The spin of five strongly repelling electrons on a seven-site cluster with 11 bonds

The seven sites have one orbital each, and the 11 bonds are 1–2–3–4–5–6, 1–7, 2–7, 3–5, 3–6, 3–7 and 4–6. The Hamiltonian is H = −t Σ hᵢⱼ + U Σ nᵢ↑nᵢ↓, where hᵢⱼ = Σσ (c†ᵢσ cⱼσ + h.c.) hops along a bond. Here t = 1, so energies are in units of t.

This finite Hubbard model holds five electrons, and E(S) is its lowest energy with total spin S. Which spin does the ground state have at large U, and from which U on can that be proved?

Each U that suffices for the proof is rounded up, as are bounds marked ≤. Ratios come from the printed numbers.

The one-electron levels are −3.3539, −2, 0.4765, 1 (three times) and 1.8774. The fully polarized state fills the lowest five, for an energy of −2.8774 at any U. Let T be the hopping, P project on states with no doubly occupied site, and Q = 1 − P. At U = ∞ only PTP is left.

S | multiplets in P | in Q | lowest of T | lowest of PTP
1/2 | 105 | 385 | −10.2313 | −4.7695
3/2 | 84 | 140 | −7.2313 | −4.4219
5/2 | 21 | 0 | −2.8774 | −2.8774

The doublet wins at U = ∞, and since that state feels no repulsion, its energy E* ≈ −4.7695 is an upper bound at every U. For another spin, let γ be the height of PTP above E*, and κ the depth of T below E*, so that Q(H − E*)Q ≥ U − κ. With B = QTP, the Schur complement shows that this spin lies above E* once U > κ + ‖B(PTP − E*)⁻¹B†‖, and more crudely once U > κ + ‖B‖²/γ. For S = 3/2 the crude value is about 2.4618 + 14.69/0.3476. Keeping all of QHQ gives the exact U at which the spin passes E*. Each value is rounded up and verified (0.03 s in all), and covers every larger U. S = 5/2 has no states in Q, and stays above E*.

S | κ | γ | ‖B‖² | U that suffices: crude | with the resolvent | with all of QHQ
3/2 | 2.4618 | 0.3476 | 14.69 | 44.8 | 40.2 | 34.1

So the ground state is a doublet for every U ≥ 34.1. The crude test asks for 1.31 times that, and the resolvent for 1.18 times. The doublet's own energy is lower at finite U, and an upper bound found at one U holds for all smaller U. Using it in place of E* extends the proof a step at a time.

from U | E(1/2) ≤ | first other spin to reach it | proved down to U
34.1 | −5.3712 | 3/2 | 9.93
9.93 | −6.5181 | 3/2 | 1.85
1.85 | −8.9022 | none | 0

Together these prove S = 1/2 for all U ≥ 0. Uncertified values of E(S) − E*, for the spins that depend on U, are:

U | S = 1/2 | S = 3/2
1 | −4.684 | −2.030
2 | −4.045 | −1.702
5 | −2.762 | −1.088
10 | −1.739 | −0.597
20 | −0.979 | −0.206
50 | −0.419 | 0.103
100 | −0.214 | 0.221

Other electron numbers N < 7 go the same way. Near ties at U = ∞ are left undecided.

N | E* | other S | κ | γ | ‖B‖² | U with the resolvent | with all of QHQ
2 | −5.5690 (S = 0) | 1 | −0.2151 | 0.2151 | 0.00 | 0 | 0
3 | −6.4278 (S = 1/2) | 3/2 | −1.5504 | 1.5504 | 0.00 | 0 | 0
4 | −6.4588 (S = 0) | 1 | 1.7725 | 0.9617 | 15.46 | 16.3 | 10.4
4 | the same | 2 | −2.5814 | 2.5814 | 0.00 | 0 | 0
6 | −2.697 (S = 0 or 1, within 0.01) | – | – | – | – | – | –